Exact dimer ground states of a spin-(3/2, 3/2, ½, ½) chain with two dimers per cell

Each cell n ∈ ℤ has spins aₙ, bₙ, cₙ and dₙ of lengths 3/2, 3/2, ½ and ½ (ħ = 1), in that order. With Tₙ = aₙ + bₙ and Uₙ = cₙ + dₙ,

H = D + λV, D = Σₙ [0.5 Tₙ² + 0.5 Uₙ²], V = Σₙ [aₙ·Uₙ + 2 aₙ₊₁·Uₙ].

Singlets on these dimers have energy 0. Bracket the range −λ₋ ≤ λ ≤ λ₊ in which no state is lower.

Bounds are rounded outwards (lower ones down, upper ones up), but values after ≈ are rounded to the nearest. Percentages come from the printed bounds.

If C is a spin, or a sum of spins, outside a dimer of total spin T, and has length at most ℓ, then −r T²/2 ≤ C·T ≤ ℓ T²/2, with r = 1 for ℓ = ½ and ℓ + 1 otherwise, the triplet being the worst case. H ≥ 0 as long as each dimer's term in D pays for its terms in λV.

For λ > 0, the terms of V, grouped by dimer, obey (aₙ + aₙ₊₁)·Uₙ + aₙ₊₁·Uₙ ≥ −(4 + 5/2) Uₙ²/2, so λ₊ ≥ 2/13. H is also the sum of the translates of

0.5 T₂² + 0.375 U₁² + 0.125 U₂² + λ[a₂·U₂ + 2 a₂·U₁],

which on c₁…d₂ first turns negative at |λ| = 0.5877 for total spin 0, 0.3122 for 1, 0.2934 for 2 and 0.8979 for 3 (and no sooner for any other), so λ₊ ≥ 0.293.

Any state with ⟨λV⟩ < 0 wins once |λ| > ⟨D⟩/|⟨V⟩|. Trial states that gained little or nothing are left out. As a product state that repeats every cell, couple d₁ + b₂ (spin 2) with a₂ to total spin ½, pointing up, so that ⟨d₁·a₂⟩ = −9/8, ⟨a₂·b₂⟩ = −27/8, ⟨dᶻ₁⟩ = 1/4, ⟨bᶻ₂⟩ = 3/4 and ⟨aᶻ₂⟩ = −1/2; point c₁ up. Per cell this has ⟨D⟩ = 5/4 and ⟨V⟩ = −25/8, so λ₊ ≤ 2/5. The best state of a finite run, with singlets elsewhere, gives λ₊ ≤ 0.3774 on c₁…b₂ (total spin 1) and 0.3253 on a₁…b₂ (1). Matrix-product states of bond dimension χ give λ₊ ≤ 1.5271/5.0052 ≤ 0.3052 (χ = 4) and 1.4511/4.8000 ≤ 0.3024 (χ = 8). Sharing each term among its copies in a cluster, equally or optimally, gives these lower bounds on λ₊:

best cluster tried of each length | equal shares | optimized | short of 0.3024 by | time
a₁…a₂ | 0.187 | 0.187 | 38% | 0.03 s
c₁…d₂ | 0.242 | 0.2933 | 3.0% | 0.03 s
b₁…d₂ | 0.242 | 0.2933 | 3.0% | 0.06 s
c₁…b₃ | 0.252 | 0.2956 | 2.2% | 0.6 s
c₁…c₃ | 0.252 | 0.2956 | 2.2% | 3 s

So 0.2956 ≤ λ₊ ≤ 0.3024. The lower bound comes from the row c₁…b₃, and the upper from the state with χ = 8, by separate certificates that are not printed.

For λ < 0, the terms of −V, grouped by dimer, obey −(aₙ + aₙ₊₁)·Uₙ − aₙ₊₁·Uₙ ≥ −(3 + 3/2) Uₙ²/2, so λ₋ ≥ 2/9. H is also the sum of the translates of

0.5 T₂² + 0.375 U₁² + 0.125 U₂² + λ[a₂·U₂ + 2 a₂·U₁],

which on c₁…d₂ first turns negative at |λ| = 0.3742 for total spin 1, 0.3437 for 2, 0.6080 for 3 and 1.0177 for 4 (and no sooner for any other), so λ₋ ≥ 0.343.

As a product state that repeats every cell, couple d₁ + a₂ (spin 2) with b₂ to total spin ½, pointing up, so that ⟨d₁·b₂⟩ = −9/8, ⟨a₂·b₂⟩ = −27/8, ⟨dᶻ₁⟩ = 1/4, ⟨aᶻ₂⟩ = 3/4 and ⟨bᶻ₂⟩ = −1/2; point c₁ up. Per cell this has ⟨D⟩ = 5/4 and ⟨V⟩ = 45/16, so λ₋ ≤ 4/9 ≈ 0.4444. Finite runs give λ₋ ≤ 0.3931 on a₁…b₂ (total spin 1). Matrix-product states give λ₋ ≤ 1.4192/4.0014 ≤ 0.3547 (χ = 4) and 1.3590/3.8633 ≤ 0.3518 (χ = 8). Clusters give these lower bounds on λ₋:

best cluster tried of each length | equal shares | optimized | short of 0.3518 by | time
a₁…a₂ | 0.286 | 0.286 | 19% | 0.02 s
c₁…d₂ | 0.292 | 0.3436 | 2.3% | 0.02 s
b₁…d₂ | 0.292 | 0.3436 | 2.3% | 0.04 s
c₁…b₃ | 0.300 | 0.3459 | 1.7% | 0.5 s
c₁…c₃ | 0.300 | 0.3459 | 1.7% | 3 s

So 0.3459 ≤ λ₋ ≤ 0.3518. The lower bound comes from the row c₁…b₃, and the upper from the state with χ = 8, by separate certificates that are not printed.